Ground state of a quantum graph with two independent loops and two Dirichlet ends

The wires are AC, AD, BE, CD, CE, DG, EF, GH, GO of length 1; AB, BO of length 2. On each, the Hamiltonian is −d²/dx². At an end marked O, ψ = 0. At the vertices A to H, ψ is continuous and its outgoing slopes add up to zero. Bound the lowest level λ₁.

Bounds are rounded outwards (lower ones down, upper ones up), and the tabulated energies are rounded up. Gaps come from the printed bounds.

The total length is 13, and cutting EF or GH would isolate a part from O, so rearrangement onto an interval with one free end gives λ₁ ≥ π²/676 ≥ 0.0146.

The torsion function w solves −w″ = 1. Its vertex values, named after the vertices, obey Σ(own − neighbour's)/ℓ = Σℓ/2, summed over a vertex's wires, of lengths ℓ:

5A − B − 2C − 2D = 4
−A + 4B − 2E = 5
−2A + 6C − 2D − 2E = 3
−2A − 2C + 6D − 2G = 3
−2B − 2C + 6E − 2F = 3
−2E + 2F = 1
−2D + 6G − 2H = 3
−2G + 2H = 1

So (A, B, C, D, E, F, G, H) = (1844, 1596, 1866, 1638, 1885, 1962, 973, 1050)/154.

wire | ℓ | w, with x from the first end | maximum | ∫w | ∫w²
AB | 2 | 922/77 + 15x/77 − x²/2 | 11.99 at x = 15/77 | 23.004 | 265.08
AC | 1 | 922/77 + 9x/14 − x²/2 | 12.18 at x = 9/14 | 12.129 | 147.11
AD | 1 | 922/77 − 129x/154 − x²/2 | 11.97 at A | 11.389 | 129.85
BE | 1 | 114/11 + 183x/77 − x²/2 | 12.24 at E | 11.385 | 129.92
CD | 1 | 933/77 − 151x/154 − x²/2 | 12.12 at C | 11.460 | 131.51
CE | 1 | 933/77 + 48x/77 − x²/2 | 12.31 at x = 48/77 | 515/42 | 150.36
DG | 1 | 117/11 − 42x/11 − x²/2 | 117/11 at D | 8.561 | 74.84
EF | 1 | 1885/154 + x − x²/2 | 12.74 at F | 12.574 | 158.12
GH | 1 | 139/22 + x − x²/2 | 75/11 at H | 6.652 | 44.26
BO | 2 | 114/11 − 46x/11 − x²/2 | 114/11 at B | 364/33 | 78.78
GO | 1 | 139/22 − 64x/11 − x²/2 | 139/22 at G | 107/33 | 13.84

For a positive function, the least value of −w″/w is a lower bound (Barta), so λ₁ ≥ 1/max w ≥ 0.07849. As a trial state, w gives λ₁ ≤ ∫w/∫w² ≈ 123.69/1323.7, at most 0.09345.

A bound on λ₂ comes from the trace of the Green function. Between vertices it is the inverse R of the conductance matrix, and 77R has the lower triangle

A: 116
B: 70 98
C: 94 70 116
D: 84 56 84 98
E: 82 84 93 70 127
F: 82 84 93 70 127 204
G: 42 28 42 49 35 35 63
H: 42 28 42 49 35 35 63 140

Setting ψ = 0 at all vertices lowers no level, and reduces Σ1/λₙ by T = Σℓ(Rᵤᵤ + Rᵤᵥ + Rᵥᵥ)/3 = (568 + 326 + 298 + 309 + 298 + 336 + 210 + 458 + 266 + 196 + 63)/231 = 3328/231. It leaves the lowest levels π²/4 and π²/4. So 1/λ₁ ≤ T + 4/π², or λ₁ ≥ 0.06751, and 1/λ₂ ≤ T + 8/π² − 1/0.09345, or λ₂ ≥ 0.221.

With more digits, the energy of w is 123.6872/1323.669 ≈ 0.093443, and its variance is 13/1323.669 − 0.093443² ≈ 0.0010896. Temple's bound is 0.093443 − 0.0010896/(0.221 − 0.093443), so λ₁ ≥ 0.08490, above Barta's 0.07849. Each further step solves −v″ = w and replaces w by v. The table gives its energy and variance, and Temple's bound both with λ₂ ≥ 0.221 and with λ₂ ≥ 0.621, which an exact count of levels proves.

step | upper | variance | lower, with 0.221 | with 0.621 | smaller gap/upper | time so far
1 | 0.093443 | 0.0010896 | 0.08490 | 0.09137 | 2.2% | <1 ms
2 | 0.092826293 | 4.805×10⁻⁶ | 0.0927888 | 0.0928171 | 0.0099% | 2 ms
3 | 0.092819803 | 6.7×10⁻⁸ | 0.09281928 | 0.09281967 | 0.00014% | 3 ms